A gap by homotopy, when a simple bound is too crude: 7 electrons in 5 orbitals of Cl···H···NH₂ with H1 1.32 Å from Cl and 1.71 Å from N

The reacting complex Cl···H···NH₂, with H1 1.32 Å from Cl and 1.71 Å from N, in a straight line. Its heavy atoms lie in the xy plane. We keep 7 electrons in 5 localized ROHF/cc-pVDZ orbitals of the doublet, and freeze the other 20. Filled in the mean field: 1 = σ(H1–Cl), 2 = pz(Cl), 3 = p(Cl). Half filled: 4 = p(N). Empty: 5 = σ*(H1–Cl).
H = Σ h_pq E_pq + ½ Σ (pq|rs) (E_pq E_rs − δ_qr E_ps), where E_pq = a†_p↑ a_q↑ + a†_p↓ a_q↓. It is defined by these rounded integrals, in millihartree, with h_pq = h_qp and (pq|rs) = (qp|rs) = (rs|pq). Any others are small, and are set to zero.
h11 = −3378, h22 = −2893, h33 = −2893, h44 = −1734, h55 = −2375, h13 = 4, h14 = −119, h15 = 198, h34 = −13, h35 = −2, h45 = 190
(11|11) = 656, (11|22) = 445, (11|33) = 445, (11|44) = 246, (11|55) = 562, (22|22) = 522, (22|33) = 464, (22|44) = 178, (22|55) = 389, (33|33) = 522, (33|44) = 178, (33|55) = 389, (44|44) = 660, (44|55) = 300, (55|55) = 563
(12|12) = 34, (13|13) = 34, (14|14) = 10, (15|15) = 130, (23|23) = 29, (24|24) = 1, (25|25) = 17, (34|34) = 1, (35|35) = 17, (45|45) = 21
(11|13) = −2, (11|14) = 35, (11|15) = 19, (11|34) = 2, (11|45) = −39, (22|13) = −1, (22|14) = 33, (22|15) = −77, (22|34) = 5, (22|35) = 1, (22|45) = −34, (33|13) = −1, (33|14) = 33, (33|15) = −77, (33|34) = 6, (33|35) = 1, (33|45) = −34, (44|13) = 1, (44|14) = −39, (44|15) = 45, (44|34) = −6, (44|35) = −1, (44|45) = 72, (55|13) = −2, (55|14) = 13, (55|15) = 74, (55|34) = 1, (55|45) = −26
(12|24) = 4, (12|25) = −20, (13|34) = 4, (13|35) = −20, (13|45) = −1, (14|15) = −19, (14|34) = 1, (14|45) = −9, (15|34) = −3, (15|35) = −1, (15|45) = 5, (24|25) = −3, (34|35) = −3, (34|45) = −1

The aim is a proved window on the lowest doublet level of one symmetry, starting from an operator below H whose levels can be written down. The exact low levels and their states were computed first, by diagonalization. No proof relies on them, but they were used to pose the problem, and help to choose the symmetry, where to start, which bounds to try or keep and when to stop. A ket such as |22udu⟩ is the normalized, spin-adapted configuration with those occupations n1, n2, …, where u and d are single electrons that raise and lower the running spin by ½ (Condon–Shortley phases, creators in orbital order). Numbers are shown rounded, so 0.00 need not be exactly zero, and bounds are rounded outwards. Any number whose inputs aren't all shown comes from unrounded values, and a list of the lowest or largest may stop within a tie.

Setting up
Every term of H conserves the parity of n2. E₁ ≤ E₂ ≤ … are the levels of H on the 24 doublet configurations of 7 electrons with n2 even.
Measure energies from ⟨222u0|H|222u0⟩ = −11948. The mean field of |222u0⟩, F_pq = h_pq + Σ_r n_r [(pq|rr) − ½(pr|rq)], has F11 = −769, F22 = −438.5, F33 = −438.5, F44 = −212, F55 = 430.5, F14 = 20.5 and F45 = 37, with the rest at most 4 in size.
The lowest diagonal energies:
  |222u0⟩ at 0
  ⟨22u20|H|22u20⟩ = F44 − F33 + ½(44|44) − (33|44) + ½(34|34) = −212 + 438.5 + ½·660 − 178 + ½ = 379 (p(Cl) → p(N))
  ⟨22udu|H|22udu⟩ = F55 − F33 − (33|55) + 1.5(34|34) + ½(35|35) = 430.5 + 438.5 − 389 + 1.5 + ½·17 = 490 (p(Cl) → σ*)
  |22uud⟩ at 526, |u2220⟩ at 646, |2220u⟩ at 683

A trial state for E₁
Let ψ be the normalized lowest state in a trial space of selected configurations, with the mean μ (an upper bound), the residual r = (H − μ)ψ and the variance σ² = |r|². Select |222u0⟩. Then μ = 0.0 and σ² = 18000. Adding a configuration f, with residual r and Δ = H_ff − μ, should lower μ by the second-order gain √(Δ²/4 + r²) − Δ/2 ≈ r²/Δ. Each addition cancels its share of σ², but brings new residuals.
Candidates to add:
  |022u2⟩ (σ² → σ*²): r = 130, Δ = 1630, gain 10, share 94%
Add it. Then μ = −10.3 and σ² = 1450. If the first level is E and the second is at least β > μ, then ⟨(H − E)(H − β)⟩ ≥ 0 gives Temple's bound E ≥ μ − σ²/(β − μ), whose last term is the loss.

Dropping every square
For any occupations ν, put ρ_pp = n_p − ν_p and, for p < q, ρ_pq = E_pq + E_qp. With a and b running over these pairs, H = c + Σ u_a ρ_a + W, where W = ½ Σ (a|b) ρ_a ρ_b and u_pq = h_pq + Σ_r [ν_r (pq|rr) − ½(pr|rq)]. Any part of W with a positive definite matrix is a sum of squares and can be dropped, as in Onsager's argument.
Take ν from |222u0⟩, so that u_pq = F_pq + ½ Σ_r (ν_r − 1)(pr|rq):
  u11 = −769 + ½(656 + 34 + 34 − 130) = −472
  u22 = −438.5 + ½(34 + 522 + 29 − 17) = −154.5
  u33 = −438.5 + ½(34 + 29 + 522 − 17) = −154.5
  u44 = −212 + ½(10 + 1 + 1 − 21) = −216.5
  u55 = 430.5 + ½(130 + 17 + 17 − 563) = 231
  u15 = −1.5 + ½(19 − 20 − 20 − 74) = −49
  u13 = −1.5, u14 = 39.5, u34 = 7, u35 = 1, u45 = 37.5
There W has the mean ½ Σ (pq|pq)⟨ρ_pq²⟩ = ½·10 + 130 + ½ + 17 + ½ + 17 + ½·21 = 180.5, so c = −180.5. The matrix (a|b) is positive definite, by an exact check, so W ≥ 0. That leaves the one-electron operator 1598 + Σ u_pq E_pq. Rotating the orbitals within each symmetry to diagonalize u turns its diagonal into −482.1, −154.5, −153.7, −213.2 and 237.1. The lowest fillings in this sector:
  22120, one doublet: 1598 − 2·482.1 − 2·154.5 − 153.75 − 2·213.22 = −255.4
  22210, one doublet: −255.4 − 153.7 + 213.2 = −195.9
  12220, one doublet: −255.4 + 482.1 − 153.7 = 73.0
  22021, one doublet: −255.4 + 153.7 + 237.1 = 135.4
  20221, one doublet: −255.4 + 2·154.5 − 153.75 + 237.07 = 136.9
  22111, two doublets: −255.4 + 213.2 + 237.1 = 194.9
  22201, one doublet: −255.4 − 153.7 + 2·213.2 + 237.1 = 254.4
  12121, two doublets: −255.4 + 482.1 + 237.1 = 463.8
So E₁ ≥ −256, E₂ ≥ −196, E₇ ≥ 194 and E₈ ≥ 254. With β = −196, which isn't above μ, there's no bound yet.

Putting the squares back gradually
Call that one-electron operator B. As V = H − B ≥ 0, every level of H(s) = B + sV rises with s. So start from a level of B that is high enough, and raise s, so that the level below rises towards it. A lower bound on that level there holds for all larger s, which leaves one level fewer to follow (Goerisch's and Plum's homotopy).
The eigenvalues θ₁ ≤ θ₂ ≤ … of H in a trial space of selected configurations (Ritz values) bound the levels from above. Their unit vectors φ_k, with the largest coefficient positive, have residuals r_k = (H − θ_k)φ_k outside that space. Lehmann's bound is Temple's for m states at once. If level m + 1 is at least β > θ_m, then levels 1 to m are at least the eigenvalues, in order, of the matrix L_kl = θ_k δ_kl − r_k·r_l/√((β − θ_k)(β − θ_l)). For every s, select the 20 configurations with at most two electrons moved from |222u0⟩. Each bound is L's top eigenvalue. At each stage, scan all the remaining s up to 1, in steps of 0.02, and take the one with the highest bound plus 15s, which favours long steps. The rows show that s, up to two others near it and the one nearest the estimate. The homotopy was run from each of B's levels 3 to 8. The run below was picked, among those of at most four stages that raise s at least twice, for a wide gap at a low cost.
At s = 0, θ₇ = 195 belongs to 0.76|22uud⟩ − 0.59|22udu⟩ + …, in which ⟨V⟩ = 411. So it should reach β = 254 near s = 59/411 = 0.14. From the scan:
  s = 0: θ₇ = 195.1, L77 = 195.1 − 212/58.9 = 191.5, the other entries lift the top eigenvalue to 194.6, level 7 ≥ 194
  s = 0.06: θ₇ = 219.9, L77 = 219.95 − 63.3/34.05 = 218.1, level 7 ≥ 218
  s = 0.1: θ₇ = 242.0, L77 = 242.0 − 174.5/12.0 = 227.5, the other entries lift the top eigenvalue to 235.4, level 7 ≥ 235
  s = 0.14: θ₇ = 279.1, too far
Take s = 0.1, so E₇ ≥ 235. There θ₆ = 235.8 leaves no room for another step, but the same matrix gives E₆ ≥ 230. There θ₅ = 234.4 leaves no room for another step, but the same matrix gives E₅ ≥ 222. There θ₄ = 222.9 leaves no room for another step, but the same matrix gives E₄ ≥ 218.
At s = 0.1, θ₃ = 126 belongs to 0.98|u2220⟩ − 0.13|222u0⟩ + …, in which ⟨V⟩ = 527. So it should reach β = 218 near s = 0.1 + 92/527 = 0.27. From the scan:
  s = 0.24: θ₃ = 198.7, L33 = 198.7 − 42.8/19.3 = 196.5, level 3 ≥ 196
  s = 0.26: θ₃ = 208.8, L33 = 208.82 − 52.0/9.18 = 203.2, level 3 ≥ 203
  s = 0.28: θ₃ = 218.9, too far
  s = 0.3: θ₃ = 228.9, too far
Take s = 0.26, so E₃ ≥ 203.
At s = 0.26, θ₂ = −96 belongs to 0.97|22u20⟩ − 0.17|22uud⟩ + …, in which ⟨V⟩ = 568. So it should reach β = 203 near s = 0.26 + 299/568 = 0.79. From the scan:
  s = 0.66: θ₂ = 113.6, L22 = 113.6 − 3970/89.4 = 69.2, level 2 ≥ 69
  s = 0.7: θ₂ = 132.5, L22 = 132.5 − 4190/70.5 = 73.1, level 2 ≥ 73
  s = 0.72: θ₂ = 141.8, L22 = 141.8 − 4290/61.2 = 71.7, level 2 ≥ 71
  s = 0.78: θ₂ = 169.2, L22 = 169.2 − 4566/33.8 = 34.1, level 2 ≥ 34
Take s = 0.7, so E₂ ≥ 73.

Closing the window on E₁
With β = 73, E₁ ≥ −10.3 − 1448/83.3 = −27.7. From here, aim for a window of at most 2 on E₁.

Improving the trial state for E₁
The largest |r| are 27 on |0222u⟩, 14 on |220u2⟩ and 14 on |202u2⟩. Totals above each cut:
  above 20: one configuration, gain 0.48, share 52%
  above 10: four configurations, gain 0.98, share 91%
  above 5: six configurations, gain 1.1, share 97%
  above 2: 10 configurations, gain 1.1, share 99.6%
This step's goal is to bring the window on E₁ below 1.8. Of the cuts on |r| that were tried (20, 10 and 5), take the highest that meets the goal. Add all above 5, which takes the trial space from two to eight configurations. Then μ = −11.39 and σ² = 60.8. So E₁ ≥ −11.39 − 60.8/84.4 = −12.12.

Result
So E₁ lies in [−12.12, −11.39], a window of 0.73. Diagonalization gives E₁ = −11.465 and E₂ = 259 (computed).

A second case: 6 electrons in a singlet, with the same Hamiltonian

The aim is a proved window on the lowest singlet level of one symmetry, starting from an operator below H whose levels can be written down. Again the exact levels and states were used to pose the problem, and help to choose the symmetry, where to start, which bounds to try or keep and when to stop.

Setting up
Every term of H conserves the parity of n2. E₁ ≤ E₂ ≤ … are the levels of H on the 30 singlet configurations of 6 electrons with n2 even.
Measure energies from ⟨22ud0|H|22ud0⟩ = −11508. The mean field of |22ud0⟩ has F11 = −1197, F22 = −888, F33 = −699.5, F44 = −389.5, F55 = 50, F14 = −10.5, F15 = 65.5 and F45 = 69.5, with the rest at most 1 in size.
The lowest diagonal energies:
  |22ud0⟩ at 0
  ⟨22200|H|22200⟩ = F33 − F44 + ½(33|33) + ½(44|44) − (33|44) − (34|34) = −699.5 + 389.5 + ½·522 + ½·660 − 178 − 1 = 102 (p(N) → p(Cl))
  ⟨u22d0|H|u22d0⟩ = F33 − F11 + ½(33|33) − (11|33) + ½(13|13) + 1.5(14|14) − 1.5(34|34) = −699.5 + 1197 + ½·522 − 445 + ½·34 + 1.5·10 − 1.5 = 344 (σ → p(Cl))
  |22u0d⟩ at 504

A trial state for E₁
Select |22ud0⟩. Then μ = 0.0 and σ² = 28700.
Candidates to add:
  |22u0d⟩: r = 29, Δ = 504, gain 1.7, share 3%
  |u2udd⟩ (σ → σ*): r = 73.5, Δ = 879, gain 6.1, share 19%
  |u2dud⟩: r = −58, Δ = 831, gain 4.0, share 12%
  |02ud2⟩ (σ² → σ*²): r = 130, Δ = 1725, gain 9.7, share 59%
Add |u2udd⟩, |u2dud⟩ and |02ud2⟩, the best three of these for μ. Then μ = −16.66 and σ² = 3930.

Dropping every square
Take ν from |22ud0⟩, so that u_pq = F_pq + ½ Σ_r (ν_r − 1)(pr|rq):
  u11 = −1197 + ½(656 + 34 − 130) = −917
  u22 = −888 + ½(34 + 522 − 17) = −618.5
  u33 = −699.5 + ½(34 + 29 − 17) = −676.5
  u44 = −389.5 + ½(10 + 1 − 21) = −394.5
  u55 = 50 + ½(130 + 17 − 563) = −158
  u15 = 65.5 + ½(19 − 20 − 74) = 28
  u13 = −0.5, u14 = 6.5, u34 = 1, u45 = 71.5
There W has the mean ½ Σ (pq|pq)⟨ρ_pq²⟩ = ½·34 + ½·10 + 130 + ½·29 + ½ + 17 + 2 + ½·17 + ½·21 = 205, so c = −205. The matrix (a|b) is positive definite, by an exact check, so W ≥ 0. That leaves the one-electron operator 3937 + Σ u_pq E_pq. Rotating the orbitals within each symmetry to diagonalize u turns its diagonal into −918.1, −618.5, −676.5, −414.4 and −137.0. The lowest fillings in this sector:
  22200, one singlet: 3937 − 2·918.06 − 2·618.5 − 2·676.5 = −489.1
  22110, one singlet: −489.13 + 676.5 − 414.43 = −227.1
  20220, one singlet: −489.1 + 2·618.5 − 2·414.43 = −81.0
  12210, one singlet: −489.1 + 918.06 − 414.43 = 14.5
  22020, one singlet: −489.1 + 2·676.5 − 2·414.43 = 35.0
  22101, one singlet: −489.1 + 676.5 − 137.0 = 50.4
  20211, one singlet: −489.13 + 2·618.5 − 414.43 − 137.0 = 196.4
  12120, one singlet: −489.1 + 918.1 + 676.5 − 2·414.43 = 276.6
So E₁ ≥ −490, E₂ ≥ −228, E₆ ≥ 50 and E₇ ≥ 196. With β = −228, which isn't above μ, there's no bound yet.

Putting the squares back gradually
For every s, select the 29 configurations with at most three electrons moved from |22ud0⟩. The homotopy was run from each of B's levels 3 to 8, in each of two trial spaces. The run below was picked, among those of at most four stages that raise s at least twice, for a wide gap at a low cost.
At s = 0, θ₆ = 50 belongs to 0.96|22u0d⟩ + 0.27|22ud0⟩ + …, in which ⟨V⟩ = 425. So it should reach β = 196 near s = 146/425 = 0.34. From the scan:
  s = 0.2: θ₆ = 136.8, L66 = 136.8 − 0.232/59.2 = 136.8, level 6 ≥ 136
  s = 0.28: θ₆ = 174.2, L66 = 174.2 − 2.10/21.8 = 174.1, level 6 ≥ 174
  s = 0.32: θ₆ = 192.7, L66 = 192.7 − 3.93/3.30 = 191.5, level 6 ≥ 191
  s = 0.34: θ₆ = 201.8, too far
Take s = 0.32, so E₆ ≥ 191. There θ₅ = 187.7 leaves no room for another step, but the same matrix gives E₅ ≥ 187.
At s = 0.32, θ₄ = 129 belongs to 0.96|u22d0⟩ − 0.20|20220⟩ + …, in which ⟨V⟩ = 356. So it should reach β = 187 near s = 0.32 + 58/356 = 0.48. From the scan:
  s = 0.32: θ₄ = 129.1, L44 = 129.1 − 22.2/57.9 = 128.7, level 4 ≥ 128
  s = 0.36: θ₄ = 143.7, L44 = 143.7 − 81.7/43.3 = 141.8, the other entries lift the top eigenvalue to 142.5, level 4 ≥ 142
  s = 0.44: θ₄ = 179.1, L44 = 179.133 − 460.2/7.867 = 120.6, the other entries lift the top eigenvalue to 166.4, level 4 ≥ 166
  s = 0.48: θ₄ = 198.9, too far
Take s = 0.44, so E₄ ≥ 166. There θ₃ = 164.8 leaves no room for another step, but the same matrix gives E₃ ≥ 113.
At s = 0.44, θ₂ = −129 belongs to 0.98|22ud0⟩ − 0.14|22u0d⟩ + …, in which ⟨V⟩ = 208. So it should reach β = 113 near s = 0.44 + 242/208 = 1.60. From the scan:
  s = 0.96: θ₂ = 52.0, L22 = 52.0 − 0.821/61.0 = 52.0, level 2 ≥ 52
  s = 1: θ₂ = 72.9, L22 = 72.86 − 1.03/40.1 = 72.8, level 2 ≥ 72
Take s = 1, so E₂ ≥ 72.

Closing the window on E₁
With β = 72, E₁ ≥ −16.66 − 3926/88.7 = −61. From here, aim for a window of at most 5 on E₁.

Improving the trial state for E₁
The largest |r| are 45 on |u2d20⟩, 28 on |22u0d⟩ and 26 on |02u2d⟩. This step's goal is to bring the window on E₁ below 4.6. Of the cuts on |r| that were tried (30, 20 and 10), take the highest that meets the goal. Add all above 20, which takes the trial space from four to seven configurations. Then μ = −20.6 and σ² = 381. So E₁ ≥ −20.6 − 381/92.6 = −24.8.

Result
So E₁ lies in [−24.8, −20.6], a window of 4.2. Diagonalization gives E₁ = −21.80 and E₂ = 73 (computed).